Temple's inequality for a Coulomb-plus-quadratic potential in three dimensions

(a) A particle in three dimensions has H = −∇² + V with V = r²/4 − 6/r (ħ²/2m = 1). E₀ is its lowest energy with angular momentum ℓ = 3. Enclose E₀ from the mean and variance of H in simple states, with a proved bound on the next level.
(b) As in (a), with V = r²/2 − 6/r.
(c) As in (a), with V = r² − 6/r.

Bounds are rounded outwards (lower ones down, upper ones up), and energy variances are rounded up. Gaps and percentages come from the rounded numbers as printed.

(a) Writing ψ = r³Yf(r), with Y a spherical harmonic, makes f a radial function in 9 dimensions, with ∇²f = f″ + 8f′/r and weight r⁸.

Let E₁ be the next level in this sector. The isotonic potential V₀ = r²/4 − 6/r² has levels eₙ = (1/2)(4n + 7). Since
  r²(V − V₀ + 3/2) = 3r²/2 − 6r + 6 = (3/2)(r − 2)² ≥ 0
min–max gives E₁ ≥ 11/2 − 3/2 = 4.

If E₁ ≥ ρ, then (H − E₀)(H − ρ) ≥ 0, so a state of mean energy η < ρ and variance σ² gives Temple's bounds η − σ²/(ρ − η) ≤ E₀ ≤ η. Take ρ = 4.

For f = φ = r² e^(−5r/2), (H + 25/4)f = (r²/4 + 24/r − 18/r²)φ. Averaging over the normalized φ², ⟨rⁿ⁺¹⟩/⟨rⁿ⟩ = (n + 13)/5, so ⟨1/r⁴⟩ = 125/2376, ⟨1/r³⟩ = 25/264, ⟨1/r²⟩ = 25/132, ⟨1/r⟩ = 5/12, ⟨r⟩ = 13/5, ⟨r²⟩ = 182/25 and ⟨r⁴⟩ = 8736/125. Then
  (f, (H + 25/4)f) = ⟨r²/4 + 24/r − 18/r²⟩ = 91/50 + 10 − 75/22 = 2313/275
  ‖(H + 25/4)f‖² = ⟨r⁴/16 + 12r − 9 + 576/r² − 864/r³ + 324/r⁴⟩ = 546/125 + 156/5 − 9 + 1200/11 − 900/11 + 375/22 = 194937/2750
so η = −25/4 + 2313/275 = 2377/1100 and σ² = 194937/2750 − (2313/275)² < 0.143. Thus E₀ ≥ 2377/1100 − 0.143/(4 − 2377/1100) > 2.083.

So 2.083 ≤ E₀ ≤ 2.161, a gap of 2.6% of the kinetic energy (2.99). Numerically (uncertified) E₀ ≈ 2.1387. On the same scale the lower bound misses it by 1.9%, and the upper by 0.75%. Weinstein's η − σ, which is first order in σ, gives only E₀ ≥ 1.782 for this state.

(b) The isotonic potential V₀ = 49r²/100 − 6/r² has levels eₙ = (7/10)(4n + 7). Since
  r²(V − V₀ + 3/2) = r⁴/100 + 3r²/2 − 6r + 6 = (3/2)(r − 2)² + r⁴/100 ≥ 0
min–max gives E₁ ≥ 77/10 − 3/2 = 31/5.

Take ρ = 31/5.

For f = φ = r² e^(−3r), (H + 9)f = (r²/2 + 30/r − 18/r²)φ. Averaging over the normalized φ², ⟨rⁿ⁺¹⟩/⟨rⁿ⟩ = (n + 13)/6, so ⟨1/r⁴⟩ = 6/55, ⟨1/r³⟩ = 9/55, ⟨1/r²⟩ = 3/11, ⟨1/r⟩ = 1/2, ⟨r⟩ = 13/6, ⟨r²⟩ = 91/18 and ⟨r⁴⟩ = 910/27. Then
  (f, (H + 9)f) = ⟨r²/2 + 30/r − 18/r²⟩ = 91/36 + 15 − 54/11 = 4997/396
  ‖(H + 9)f‖² = ⟨r⁴/4 + 30r − 18 + 900/r² − 1080/r³ + 324/r⁴⟩ = 455/54 + 65 − 18 + 2700/11 − 1944/11 + 1944/55 = 473711/2970
so η = −9 + 4997/396 = 1433/396 and σ² = 473711/2970 − (4997/396)² < 0.268. Thus E₀ ≥ 1433/396 − 0.268/(31/5 − 1433/396) > 3.514.

So 3.514 ≤ E₀ ≤ 3.619, a gap of 2.6% of the kinetic energy (4.02). Numerically (uncertified) E₀ ≈ 3.5924. On the same scale the lower bound misses it by 2.0%, and the upper by 0.66%. Weinstein's η − σ, which is first order in σ, gives only E₀ ≥ 3.100 for this state.

(c) The isotonic potential V₀ = r² − 6/r² has levels eₙ = 4n + 7. Since
  r²(V − V₀ + 3/2) = 3r²/2 − 6r + 6 = (3/2)(r − 2)² ≥ 0
min–max gives E₁ ≥ 11 − 3/2 = 19/2.

Take ρ = 19/2.

For f = (1 − r/4)φ with φ = r² e^(−3r), (H − 6)f = (−r³/4 + r² + 15r/4 − 24 + 75/(2r) − 18/r²)φ. Averaging over the normalized φ², ⟨rⁿ⁺¹⟩/⟨rⁿ⟩ = (n + 13)/6, so ⟨1/r⁴⟩ = 6/55, ⟨1/r³⟩ = 9/55, ⟨1/r²⟩ = 3/11, ⟨1/r⟩ = 1/2, ⟨r⟩ = 13/6, ⟨r²⟩ = 91/18, ⟨r³⟩ = 455/36, ⟨r⁴⟩ = 910/27, ⟨r⁵⟩ = 7735/81 and ⟨r⁶⟩ = 7735/27. Then
  ‖f‖² = ⟨r²/16 − r/2 + 1⟩ = 91/288 − 13/12 + 1 = 67/288
  (f, (H − 6)f) = ⟨r⁴/16 − r³/2 + r²/16 + 39r/4 − 267/8 + 42/r − 18/r²⟩ = 455/216 − 455/72 + 91/288 + 169/8 − 267/8 + 21 − 54/11 = −533/9504
  ‖(H − 6)f‖² = ⟨r⁶/16 − r⁵/2 − 7r⁴/8 + 39r³/2 − 843r²/16 − 96r + 3285/4 − 1935/r + 9081/(4r²) − 1350/r³ + 324/r⁴⟩ = 7735/432 − 7735/162 − 3185/108 + 5915/24 − 25571/96 − 208 + 3285/4 − 1935/2 + 27243/44 − 2430/11 + 1944/55 = 15203/142560
so η = 6 + (−533/9504)/(67/288) = 12733/2211 and σ² = (15203/142560)/(67/288) − (533/2211)² < 0.401. Thus E₀ ≥ 12733/2211 − 0.401/(19/2 − 12733/2211) > 5.651.

So 5.651 ≤ E₀ ≤ 5.759, a gap of 2.0% of the kinetic energy (5.45). Numerically (uncertified) E₀ ≈ 5.7391. On the same scale the lower bound misses it by 1.6%, and the upper by 0.37%. Weinstein's η − σ, which is first order in σ, gives only E₀ ≥ 5.125 for this state.